Five pairs in 10 levels of a Dirac cone, with constant pairing

A grain has 10 twofold levels at ε₁, …, ε₁₀ = 0, 0.5, 1.1, 1.9, 3, 6, 7.1, 7.9, 8.5, 9. With b_i† creating a pair in level i and n_i = b_i†b_i = 0 or 1, H = Σ 2ε_i n_i − Σ G_ij b_i†b_j, where G_ij = 0.5 for all i and j. Bound the lowest energy E of 10 electrons that are all paired (252 states).

Bounds are rounded outwards (lower ones down, upper ones up). Gaps come from the printed numbers.

The best single filling of five levels gives E ≤ 13 − 2.5 = 10.5. Second-order perturbation theory lowers that by 0.5²/6 + 0.5²/8.2 + 0.5²/8.2 + 0.5²/9.8 + … (25 terms) ≈ 0.522, to 9.978, which the bounds below show to be over E. ⟨H⟩ is linear in the positive matrix P_ij = ⟨b_i†b_j⟩ of trace 5, and a single pair's energies are ≥ −1.45, 0.56, 1.82, 3.42, …, so E ≥ 5·(−1.45) = −7.25. Yang's cap of 5·6/10 = 3 on P's eigenvalues gives E ≥ 3·(−1.45) + 2·0.56 ≥ −3.23.

Projected BCS gives E ≤ 9.715 and diagonalization gives E ≤ 9.699, a gain of 0.801 on the single filling, and gaps are shares of that. Minimizing ⟨H⟩ under more and more conditions that every state obeys (⪰ 0 marks a Gram matrix) gives lower bounds:
(1) P ⪰ 0, ⟨n_i⟩ ≤ 1 and Σ⟨n_i⟩ = 5 (55 moments, 20 ms): E ≥ −2.666, gap 1544%. This optimum has |P(1,2)| = 1.00, above √((1 − ⟨n₁⟩)(1 − ⟨n₂⟩)) = √((1 − 1.00)(1 − 1.00)), which (2) forbids.
(2) Holes, ⟨b_i b_j†⟩ ⪰ 0 (55 moments, 20 ms): E ≥ 9.651, gap 6.0%.
(3) Positive density matrices for all 45 sets of two levels (100 moments, 0.1 s): E ≥ 9.651, no gain to these digits.
(4) ⟨n_i n_j⟩ ⪰ 0 and Σ_j ⟨n_i n_j⟩ = 5⟨n_i⟩ (100 moments, 0.1 s): E ≥ 9.678, gap 2.6%.
(5) The 20 matrices ⟨m b_i†b_j + (1 − m) b_j b_i†⟩ ⪰ 0, with m = n_k or 1 − n_k and i, j ≠ k (100 moments, 0.2 s): E ≥ 9.678, no gain to these digits.
(6) Both halves of (5) separately, with Σ_(k≠i,j) ⟨n_k b_i†b_j⟩ = 4 P_ij for i ≠ j (460 moments, 0.3 s): E ≥ 9.682, gap 2.1%.
At (5), dropping (2) gives 9.653, (3) gives 9.651 and (4) gives 9.651.

Some of the moments at some of these optima (uncertified), beside the trial states':
optimum | (1) | (2) | (4) | (6) | projected BCS | diagonalization
⟨n₁⟩ | 1.00 | 0.98 | 0.99 | 0.99 | 0.99 | 0.99
⟨n₂⟩ | 1.00 | 0.98 | 0.98 | 0.98 | 0.99 | 0.99
⟨n₃⟩ | 1.00 | 0.98 | 0.98 | 0.98 | 0.98 | 0.98
⟨n₄⟩ | 1.00 | 0.97 | 0.97 | 0.97 | 0.98 | 0.98
⟨n₅⟩ | 0.70 | 0.95 | 0.95 | 0.96 | 0.96 | 0.96
⟨n₆⟩ | 0.10 | 0.05 | 0.05 | 0.04 | 0.04 | 0.04
⟨n₇⟩ | 0.07 | 0.03 | 0.03 | 0.03 | 0.02 | 0.02
⟨n₈⟩ | 0.05 | 0.02 | 0.02 | 0.02 | 0.02 | 0.02
⟨n₉⟩ | 0.04 | 0.02 | 0.02 | 0.02 | 0.01 | 0.01
⟨n₁₀⟩ | 0.04 | 0.02 | 0.01 | 0.01 | 0.01 | 0.01
P(5,1) | 0.84 | 0.03 | 0.02 | 0.02 | 0.02 | 0.02
P(5,4) | 0.84 | 0.04 | 0.03 | 0.03 | 0.03 | 0.03
P(5,6) | 0.26 | 0.15 | 0.15 | 0.14 | 0.12 | 0.13
P(5,7) | 0.21 | 0.11 | 0.10 | 0.10 | 0.09 | 0.10
P(5,10) | 0.16 | 0.07 | 0.06 | 0.06 | 0.07 | 0.07
P's top eigenvalue | 5.00 | 1.21 | 1.18 | 1.18 | 1.16 | 1.16

In all, E is 9.682 to 9.699, with the lower bound from step (6), whose own certificate isn't printed. Other sectors are bounded by separate runs of step (6) and of the trial states. A single electron added to level 6 blocks it and brings ε = 6, for an energy of 15.971 to 15.977, while 5 pairs have 9.682 to 9.699 and 6 have 20.828 to 20.857. The first minus the mean of the other two, an odd–even difference, is 0.693 to 0.722, so an unpaired electron in this level costs energy.